Foreseeing from small pieces where a 2-RDM bound needs help: 10 electrons in 8 orbitals of methyloxirane with its C3–O bond stretched to 1.80 Å

Methyloxirane (C₃H₆O, SMILES CC1CO1, with its heavy atoms numbered from the left), with its C3–O bond stretched from 1.40 to 1.80 Å. Bond lengths in Å: C3–H9, C3–H10 1.07. We keep 10 electrons in 8 localized RHF/6-31G orbitals, and freeze the other 22. Filled in the mean field: 1 = s(O), 2 = σ(C3–H9), 3 = σ(C3–H10), 4 = p(C3) − p(O), 5 = p(O). Empty: 6 = σ*(C3–O), 7 = σ*(C3–H10), 8 = σ*(C3–H9).

H = Σ h_pq E_pq + ½ Σ (pq|rs)(E_pq E_rs − δ_qr E_ps), where E_pq = a_p†a_q + b_p†b_q, and a and b annihilate up and down electrons. Our bounds are for this finite model, defined by these rounded integrals, with h_pq = h_qp, (pq|rs) = (qp|rs) = (rs|pq) and all others zero. Repulsion integrals under 12 were replaced by their mean field. All energies are in millihartree.
h11 = −5182, h22 = −3783, h33 = −3785, h44 = −4544, h55 = −4704, h66 = −4012, h77 = −2822, h88 = −2818, h12 = −6, h13 = −6, h14 = 8, h16 = 92, h23 = −140, h24 = 45, h25 = 24, h26 = −150, h27 = −60, h28 = −364, h34 = 44, h35 = −25, h36 = −150, h37 = −362, h38 = −59, h45 = −1, h46 = −360, h57 = 39, h58 = −43, h67 = −45, h68 = −46, h78 = −61
(11|11) = 854, (11|22) = 233, (11|33) = 233, (11|44) = 612, (11|55) = 731, (11|66) = 445, (11|77) = 228, (11|88) = 227, (22|22) = 704, (22|33) = 409, (22|44) = 293, (22|55) = 243, (22|66) = 443, (22|77) = 411, (22|88) = 649, (33|33) = 704, (33|44) = 293, (33|55) = 244, (33|66) = 443, (33|77) = 648, (33|88) = 410, (44|44) = 585, (44|55) = 592, (44|66) = 466, (44|77) = 285, (44|88) = 284, (55|55) = 764, (55|66) = 442, (55|77) = 239, (55|88) = 238, (66|66) = 560, (66|77) = 431, (66|88) = 431, (77|77) = 649, (77|88) = 409, (88|88) = 650
(14|14) = 87, (15|15) = 128, (16|16) = 45, (23|23) = 16, (26|26) = 34, (27|27) = 21, (28|28) = 159, (36|36) = 33, (37|37) = 158, (38|38) = 21, (45|45) = 30, (46|46) = 117, (56|56) = 14, (67|67) = 24, (68|68) = 24, (78|78) = 20
(11|16) = 18, (11|26) = 25, (11|28) = 23, (11|36) = 25, (11|37) = 22, (11|46) = 181, (11|57) = −13, (11|58) = 14, (11|67) = 14, (11|68) = 14, (22|14) = −13, (22|16) = −28, (22|23) = 15, (22|37) = 100, (22|38) = 30, (22|46) = −95, (22|67) = −20, (33|14) = −13, (33|16) = −28, (33|23) = 15, (33|27) = 30, (33|28) = 100, (33|46) = −95, (33|68) = −20, (44|26) = 25, (44|28) = 42, (44|36) = 25, (44|37) = 42, (44|46) = 110, (44|67) = 14, (44|68) = 14, (55|26) = 25, (55|28) = 25, (55|36) = 25, (55|37) = 25, (55|46) = 151, (55|57) = −13, (55|58) = 14, (55|67) = 14, (55|68) = 14, (66|14) = −14, (66|16) = −31, (66|26) = 20, (66|28) = 101, (66|36) = 19, (66|37) = 101, (66|46) = −25, (66|78) = −16, (77|14) = −12, (77|16) = −26, (77|27) = 23, (77|28) = 100, (77|37) = −18, (77|46) = −90, (77|68) = −15, (88|14) = −12, (88|16) = −27, (88|28) = −18, (88|37) = 100, (88|38) = 23, (88|46) = −91, (88|67) = −15
(14|16) = 55, (16|46) = 16, (23|27) = 15, (23|38) = 15, (23|78) = 13, (24|26) = −17, (24|68) = −12, (26|36) = 15, (26|68) = 25, (27|38) = 12, (27|78) = 17, (28|37) = 40, (28|46) = −33, (34|36) = −17, (34|67) = −12, (36|67) = 25, (37|46) = −33, (38|78) = 17, (45|56) = 13

We want to raise a lower bound on the energy E of the lowest singlet. In a large molecule, trying every condition would be too slow. Can small pieces of it, as in the method of increments, tell us which to add? The variational 2-RDM (two-electron reduced density matrix) lower bound, or bootstrap, is a semidefinite program. Its unknowns are the one- and two-body moments (expectation values), and it minimizes ⟨H⟩ under conditions that the true state meets. The moments that it finds, the minimizer, need not be those of any state. They can be taken real, and averaged over spin rotations. We start with the sum rules ⟨N⟩ = 10, ⟨E_pq N⟩ = 10⟨E_pq⟩ and ⟨S²⟩ = 0, and with ⟨O†O⟩ ≥ 0 for every O that removes two electrons (the P condition), adds two (Q) or moves one (G). At each step we try several further conditions, and keep the cheapest that gains at least half as much as the best.

For orbital 1, say, α1 = a1†a1, β1 = b1†b1, α1′ = 1 − α1, n1 = E11, m1 = 2 − n1, S1 is its spin, and z1, s1 and d1 project on zero, single and double occupation. A configuration lists the number of electrons in each orbital. The upper bound comes from a truncated configuration-interaction (CI) trial state, here multireference CISD (up to two electrons moved from 22222000, 22202200 or 20222002), at −25427.324. Its main configurations, with their weights rounded down, are 22222000 96.0%, 22202200 1.6%, 20222002 0.72%, 22022020 0.70%, 22212100 0.33%, 22112110 0.13%. We build several such states with the help of full CI, which is affordable here, and pick one with a small error. Full CI also guides the search, by showing how much is left to gain. Numbers are computed in floating point unless they are called proved. Proved bounds are rounded outwards. Unproved energies and gains can be off by 1 in their last digit, as we round them so that they add up. Working uses the printed numbers, an expectation value given without working uses the unrounded moments, and a 0 may be a small number rounded.

We group each empty orbital with the filled one with which it has the largest exchange integral (pq|pq), which gives {1}, {2,8}, {3,7}, {4,6} and {5}. A piece is a few of these groups, with the other orbitals frozen at their mean-field occupations. P, Q and G are exact for two electrons or two holes, so the error starts with pairs of groups. We compare them with the lowest singlet of each such piece that has two to four empty orbitals.
piece | filled orbitals | largest integral that excites both | gap
{2,3,7,8} | σ(C3–H9) and σ(C3–H10) | (28|37) = 40 | 0.973
{2,4,6,8} | σ(C3–H9) and orbital 4 | (28|46) = −33 | 0.995
{3,4,6,7} | σ(C3–H10) and orbital 4 | (37|46) = −33 | 0.975
If these errors simply added, the whole bound's would be 2.943.

Step 1. P, Q and G give −25431.608, which leaves a gap of 4.284. We show a few of the moments, rounded, in units of 10⁻⁴. We mostly pick ones that differ a lot from the trial state's, or that a test below depends on.
moment | meaning | trial state | minimizer
d6 | σ*(C3–O) doubly occupied | 180 | 212
m3n6 | holes in σ(C3–H10) times electrons in σ*(C3–O) | 39 | 167
n6n7 | electrons in σ*(C3–O) times electrons in σ*(C3–H10) | 21 | 145
n6n8 | electrons in σ*(C3–O) times electrons in σ*(C3–H9) | 22 | 141
S3·S6 | spin correlation of σ(C3–H10) and σ*(C3–O) | 2 | 4
E73² | a pair from σ(C3–H10) to σ*(C3–H10) | −1689 | −1803
E82² | a pair from σ(C3–H9) to σ*(C3–H9) | −1720 | −1818
Against the trial state, the minimizer changes the terms of H that move no electrons by +6.44. Among the others, it saves most on moving a pair from σ(C3–H10) to σ*(C3–H10) (−1.80), then a pair from σ(C3–H9) to σ*(C3–H9) (−1.55), then two electrons from σ(C3–H9) and σ(C3–H10) to σ*(C3–O) (−1.15).
With K = n6 + n7 + n8 electrons excited, ⟨K(K − 1)⟩/⟨K⟩ would be 1 for double excitations alone. It is 1.00 in the trial state and 1.74 in the minimizer, whose excitations come in larger bunches.

To find the numbered tests, we scan thousands of simple inequalities at the minimizer, and pick a few that it breaks, favouring short ones with a large estimated gain.

(1) An odd number of electrons in s(O) and orbital 4 leaves a net spin. With Y = m1 + m4 − 1 and T = S1 + S4 + 2 S6, Y + 2Tz is odd, so its square is at least 1, and averaging over rotations gives 3Y² + 4T² ≥ 3.
⟨Y²⟩ = ⟨1 − m1 − m4 + 2 z1 + 2 z4 + 2 m1m4⟩ = 10000 − 8 − 449 + 2(4) + 2(183) + 2(0) = 9917
⟨T²⟩ = ⟨¾ s1 + ¾ s4 + 3 s6 + 2 S1·S4 + 4 S1·S6 + 4 S4·S6⟩ = ¾(1) + ¾(83) + 3(51) + 2(0) + 4(−1) + 4(−44) = 36
⟨3Y² + 4T² − 3⟩ = 3(9917) + 4(36) − 30000 = −105, which is impossible. The trial state gives 17.6.

(2) W = 3 S4·S6 − S3·S6 vanishes unless σ*(C3–O) has an unpaired electron. If only orbital 4 has one too, W ≥ −9/4, and if only 3 has, W ≥ −¼. If both have, W is ½ in the quartet and −½ ± ½√13 in the doublets. So, rounding down, W ≥ −(19/8) s6.
⟨(19/8) s6 + 3 S4·S6 − S3·S6⟩ = (19/8)(51) + 3(−44) − 4 ≈ −14.9, which is impossible. The trial state gives 10.8.

Erdahl's T1 condition is ⟨O†O + OO†⟩ ≥ 0 for any sum O of products of three annihilators. The three-body terms cancel. T2 is like T1, but for products of a creator followed by two annihilators. Braces limit O to some orbitals. Doublet or quartet limits O to that spin.
A condition's cost is its number of Lagrange multipliers: one for an equation or inequality, and r(r + 1)/2 for each spin block with r rows, which makes 6304 for P, Q and G. Its gain is the rise in the bound when we add it and solve again. Its gain in its piece is defined in the same way, for the piece made of its own orbitals, with the conditions kept so far that lie there.
condition | cost | gain in its piece | gain
T1 on {2,3,7,8} | 220 | 0.944 | 0.967
T1 on {2,4,6,8} | 220 | 0.950 | 0.460
T1 on {3,4,6,7} | 220 | 0.930 | 0.457
quartet T2 on {2,3,7,8} | 300 | 0.944 | 1.300
quartet T2 on {2,4,6,8} | 300 | 0.950 | 0.549
quartet T2 on {3,4,6,7} | 300 | 0.930 | 0.544
We keep T1 on {2,3,7,8}, and the gap falls to 3.317.

Step 2.
moment | meaning | trial state | minimizer
d6 | σ*(C3–O) doubly occupied | 180 | 211
m3n6 | holes in σ(C3–H10) times electrons in σ*(C3–O) | 39 | 181
n6n7 | electrons in σ*(C3–O) times electrons in σ*(C3–H10) | 21 | 151
S2·S6 | spin correlation of σ(C3–H9) and σ*(C3–O) | 2 | 6
E73² | a pair from σ(C3–H10) to σ*(C3–H10) | −1689 | −1772
⟨K(K − 1)⟩/⟨K⟩ is 1.67, against 1.00 in the trial state.

The negative eigenvalues of the whole T1 matrix, over spin orbitals, add up to −882 in those units, with most weight on products of the orbitals 367 (10%), 268 (10%), 248 (8%) and 347 (8%). Those of T2 add up to −4505, led by 6†46 (4%), 6†28 (3%), 6†37 (3%) and 4†28 (3%).

(3) This tests the spins and occupations of σ(C3–H9), orbital 4 and σ*(C3–O) with the T2 operators u = b6†a4a6, v = b2†a2a4 and w = b3†a3a4, writing (u,v) for ⟨u†v + vu†⟩.
(u,u) = ⟨α4α6β6′ + α4′α6′β6⟩ = ⟨½ n6 − d6 + ⅔ S4·S6⟩ = ½(482) − 211 + ⅔(−47) ≈ −1.3, which is already impossible
(v,v) = ⟨α2β2′α4 + α2′β2α4′⟩ = ⟨½ m2 − z2 + ⅔ S2·S4⟩ = ½(205) − 91 + ⅔(−9) = 5.5
(w,w) = ⟨α3β3′α4 + α3′β3α4′⟩ = ⟨½ m3 − z3 + ⅔ S3·S4⟩ = ½(202) − 89 + ⅔(−8) ≈ 6.7
(u,v) = ⟨a2†b6†b2a6⟩ = ⟨−⅔ S2·S6⟩ = −⅔(6) = −4
(u,w) = ⟨a3†b6†b3a6⟩ = ⟨−⅔ S3·S6⟩ = −⅔(6) = −4
(v,w) = ⟨−a2†b3†b2a3⟩ = ⟨⅔ S2·S3⟩ = ⅔(−4) ≈ −2.7
For O = 3u + v + w, (O,O) = 9(−1.3) + 5.5 + 6.7 + 6(−4) + 6(−4) + 2(−2.7) ≈ −53, which is impossible. The trial state gives 9.6.

T2′ extends T2 by letting each of its two squares add its own single annihilators, on any of the same orbitals, to O. We can ask that a few orbitals have a positive reduced density matrix, with only the electron numbers and spins that the other orbitals can complete. Its higher moments are new unknowns, shared with any other condition on those orbitals.
condition | cost | gain in its piece | gain
quartet T2 on {2,3,7,8} | 300 | 0.000 | 0.390
quartet T2 on {2,4,6,8} | 300 | 0.950 | 0.383
T1 on {1,2,3,7,8} | 875 | 0.000 | 0.012
density matrix of {3,4,6,7} | 902 | 0.975 | 0.800
quartet T2 on {1,2,3,7,8} | 1275 | 0.000 | 0.394
T2′ on {2,3,7,8} | 2928 | 0.029 | 0.664
T2′ on {2,4,6,8} | 2928 | 0.995 | 0.538
T2′ on {3,4,6,7} | 2928 | 0.975 | 0.534
We keep the density matrix of {3,4,6,7}, and the gap falls to 2.517.

Step 3.
moment | meaning | trial state | minimizer
d6 | σ*(C3–O) doubly occupied | 180 | 204
m2n6 | holes in σ(C3–H9) times electrons in σ*(C3–O) | 40 | 166
n6n8 | electrons in σ*(C3–O) times electrons in σ*(C3–H9) | 22 | 140
E64² | a pair from orbital 4 to σ*(C3–O) | −2536 | −2619
E62E24 | electrons from σ(C3–H9) to σ*(C3–O) and from orbital 4 to σ(C3–H9) | −2 | 22
⟨K(K − 1)⟩/⟨K⟩ is 1.39, against 1.00 in the trial state.

(4) This tests the amplitude for moving two electrons from σ(C3–H9) and σ*(C3–O) to orbital 4 and σ*(C3–H9) with the T2 operators u = b6†a4a6, v = b2†a2a6 and w = b2†a4a8.
(u,u) = ⟨α4α6β6′ + α4′α6′β6⟩ = ⟨½ n6 − d6 + ⅔ S4·S6⟩ = ½(476) − 204 + ⅔(−48) = 2
(v,v) = ⟨α2β2′α6 + α2′β2α6′⟩ = ⟨½ m2 − z2 + ⅔ S2·S6⟩ = ½(203) − 90 + ⅔(10) ≈ 18.2
(w,w) = ⟨β2′α4α8 + β2α4′α8′⟩ = ⟨½ m4 − ¼ m2m4 + ¼ m2n8 − ¼ m4n8 + ⅓ S2·S4 + ⅓ S2·S8 + ⅓ S4·S8⟩ = ½(440) − ¼(111) + ¼(361) − ¼(108) + ⅓(−11) + ⅓(−15) + ⅓(6) ≈ 249
(u,v) = ⟨−a2†b6†b2a4⟩ = ⟨⅙ E64m2 − ⅓ E62E24⟩ = ⅙(5) − ⅓(22) = −6.5
(u,w) = ⟨−a8†b6†b2a6⟩ = ⟨−⅙ E82n6 − ⅓ E62E86⟩ = −⅙(−80) − ⅓(13) = 9
(v,w) = ⟨a4†a8†a6a2⟩ = ⟨⅙ E42E86 − ⅙ E82E46⟩ = ⅙(181) − ⅙(−191) = 62
For O = 5u + 4v − w, (O,O) = 25(2) + 16(18.2) + 249 + 40(−6.5) − 10(9) − 8(62) ≈ −256, which is impossible. The trial state gives 131.

From here on, if no candidate gains much, we also try T2′ on one or two pieces of three groups, which we pick by an estimate on the whole molecule.
condition | cost | gain in its piece | gain
T1 on {3,4,6,7} | 220 | 0.000 | 0.000
quartet T2 on {2,3,7,8} | 300 | 0.000 | 0.268
quartet T2 on {2,4,6,8} | 300 | 0.950 | 0.410
quartet T2 on {1,3,4,6,7} | 1275 | 0.005 | 0.002
quartet T2 on {3,4,5,6,7} | 1275 | 0.002 | 0.004
T2′ on {2,3,7,8} | 2928 | 0.029 | 0.454
We keep quartet T2 on {2,4,6,8}, and the gap falls to 2.107.

Step 4.
moment | meaning | trial state | minimizer
m2m3 | holes in σ(C3–H9) times holes in σ(C3–H10) | 14 | 70
m2n6 | holes in σ(C3–H9) times electrons in σ*(C3–O) | 40 | 132
m3n7 | holes in σ(C3–H10) times electrons in σ*(C3–H10) | 315 | 340
n6n8 | electrons in σ*(C3–O) times electrons in σ*(C3–H9) | 22 | 102
E62E63 | electrons from σ(C3–H9) to σ*(C3–O) and from σ(C3–H10) to σ*(C3–O) | −165 | −436
Against the trial state, the minimizer changes the terms of H that move no electrons by +4.59. Among the others, it saves most on moving two electrons from σ(C3–H9) and σ(C3–H10) to σ*(C3–O) (−0.81), then a pair from σ(C3–H10) to σ*(C3–H10) (−0.76), then a pair from orbital 4 to σ*(C3–O) (−0.63).
⟨K(K − 1)⟩/⟨K⟩ is 1.32, against 1.00 in the trial state.

The negative eigenvalues of T1 add up to −359, led by 268 (12%), 367 (10%), 248 (8%) and 378 (7%). Those of T2 add up to −1930, led by 4†28 (4%), 4†37 (3%), 6†37 (3%) and 2†24 (3%).

(5) This tests the amplitude for moving a pair from σ(C3–H9) to σ(C3–H10) with the T2 operators u = b2†a3a7, v = b2†a2a7 and w = b3†a2a7.
(u,u) = ⟨β2′α3α7 + β2α3′α7′⟩ = ⟨½ m3 − ¼ m2m3 + ¼ m2n7 − ¼ m3n7 + ⅓ S2·S3 + ⅓ S2·S7 + ⅓ S3·S7⟩ = ½(196) − ¼(70) + ¼(54) − ¼(340) + ⅓(−11) + ⅓(7) + ⅓(−16) ≈ 2.3
(v,v) = ⟨α2β2′α7 + α2′β2α7′⟩ = ⟨½ m2 − z2 + ⅔ S2·S7⟩ = ½(199) − 86 + ⅔(7) ≈ 18.2
(w,w) = ⟨α2β3′α7 + α2′β3α7′⟩ = ⟨½ m2 − ¼ m2m3 − ¼ m2n7 + ¼ m3n7 + ⅓ S2·S3 + ⅓ S2·S7 + ⅓ S3·S7⟩ = ½(199) − ¼(70) − ¼(54) + ¼(340) + ⅓(−11) + ⅓(7) + ⅓(−16) ≈ 147
(u,v) = ⟨−a3†a2 + a3†a2β2′ + a3†a2α7⟩ = ⟨−½ E32 + ½ E32m2 + ⅙ E32n7 − ⅙ E72E37⟩ = −½(26) + ½(6) + ⅙(20) − ⅙(−13) = −4.5
(u,w) = ⟨−a3†b3†b2a2⟩ = ⟨−½ E32²⟩ = −½(47) = −23.5
(v,w) = ⟨b3†b2α2′ − b3†b2α7⟩ = ⟨½ E32m2 − ⅓ E32n7 − ⅙ E72E37⟩ = ½(6) − ⅓(20) − ⅙(−13) = −1.5
For O = 6u + v + w, (O,O) = 36(2.3) + 18.2 + 147 + 12(−4.5) + 12(−23.5) + 2(−1.5) = −91, which is impossible. The trial state gives 171.

condition | cost | gain in its piece | gain
T1 on {1,3,4,6,7} | 875 | 0.003 | 0.000
T1 on {2,3,5,7,8} | 875 | 0.006 | 0.035
density matrix of {2,4,6,8} | 902 | 0.045 | 0.457
quartet T2 on {2,4,5,6,8} | 1275 | 0.018 | 0.017
T2′ on {2,3,7,8} | 2928 | 0.029 | 0.430
We keep the density matrix of {2,4,6,8}, and the gap falls to 1.650.

Step 5.
moment | meaning | trial state | minimizer
n6 | electrons in σ*(C3–O) | 422 | 459
m2m3 | holes in σ(C3–H9) times holes in σ(C3–H10) | 14 | 51
m2n7 | holes in σ(C3–H9) times electrons in σ*(C3–H10) | 15 | 46
E64² | a pair from orbital 4 to σ*(C3–O) | −2536 | −2590
E73² | a pair from σ(C3–H10) to σ*(C3–H10) | −1689 | −1730
⟨K(K − 1)⟩/⟨K⟩ is 1.17, against 1.00 in the trial state.

condition | cost | gain in its piece | gain
quartet T2 on {2,3,7,8} | 300 | 0.000 | 0.138
T1 on {1,2,3,7,8} | 875 | 0.000 | 0.007
T1 on {1,2,4,6,8} | 875 | 0.003 | 0.000
T1 on {3,4,5,6,7} | 875 | 0.001 | 0.001
T2′ on {2,3,7,8} | 2928 | 0.029 | 0.299
T2′ on {1,3,4,6,7} | 10455 | 0.011 | 0.007
We keep T2′ on {2,3,7,8}, and the gap falls to 1.351.

Step 6.
moment | meaning | trial state | minimizer
m4 | holes in orbital 4 | 397 | 423
n6 | electrons in σ*(C3–O) | 422 | 456
m2m3 | holes in σ(C3–H9) times holes in σ(C3–H10) | 14 | 40
E64² | a pair from orbital 4 to σ*(C3–O) | −2536 | −2588
E73² | a pair from σ(C3–H10) to σ*(C3–H10) | −1689 | −1726

The negative eigenvalues of T1 add up to −161, led by 367 (10%), 268 (9%), 238 (7%) and 237 (7%). Those of T2 add up to −837, led by 4†28 (4%), 4†37 (4%), 6†28 (4%) and 6†37 (4%).

condition | cost | gain in its piece | gain
quartet T2 on {2,3,7,8} | 300 | 0.000 | 0.000
quartet T2 on {3,4,6,7} | 300 | 0.000 | 0.000
T1 on {1,2,3,7,8} | 875 | 0.000 | 0.000
T1 on {1,3,4,6,7} | 875 | 0.003 | 0.000
T1 on {3,4,5,6,7} | 875 | 0.001 | 0.001
density matrix of {2,3,7,8} | 902 | 0.000 | 0.397
quartet T2 on {1,2,4,6,8} | 1275 | 0.005 | 0.001
T2′ on {2,3,5,7,8} | 10455 | 0.005 | 0.037
The last addition has cut the gain of quartet T2 on {2,3,7,8} from 0.138 to 0.000. We keep the density matrix of {2,3,7,8}, and the gap falls to 0.954.

At two of the six steps, a condition with the largest gain in its piece also gained most in the whole. These six additions cost 6154. Leaving out each addition in turn would lose 0.000, 0.668, 0.000, 0.276, 0.000 and 0.397. So T2′ on {2,3,7,8}, for one, could now be dropped. For comparison, P, Q and G would leave 1.099 with all of T1 at a cost of 15792, or 0.232 with all of T2′ at a cost of 164856.

For the conditions that we kept, the Lagrange multipliers write H as a constant plus terms with nonnegative expectation values (a sum-of-squares certificate, too long to print). Rounding them and the trial state, checking in exact arithmetic and rounding the result outwards proves −25428.280 ≤ E ≤ −25427.324.
Evaluating the certificate in the trial state shows where the remaining gap is, rounded so as to add up: 0.071 in P, 0.112 in Q, 0.364 in G, 0.139 in the density matrix of {3,4,6,7}, 0.147 in the density matrix of {2,4,6,8} and 0.121 in the density matrix of {2,3,7,8}. The other conditions have under 0.001 each. Full CI gives −25427.500, so 0.176 of the gap is the trial state's own error.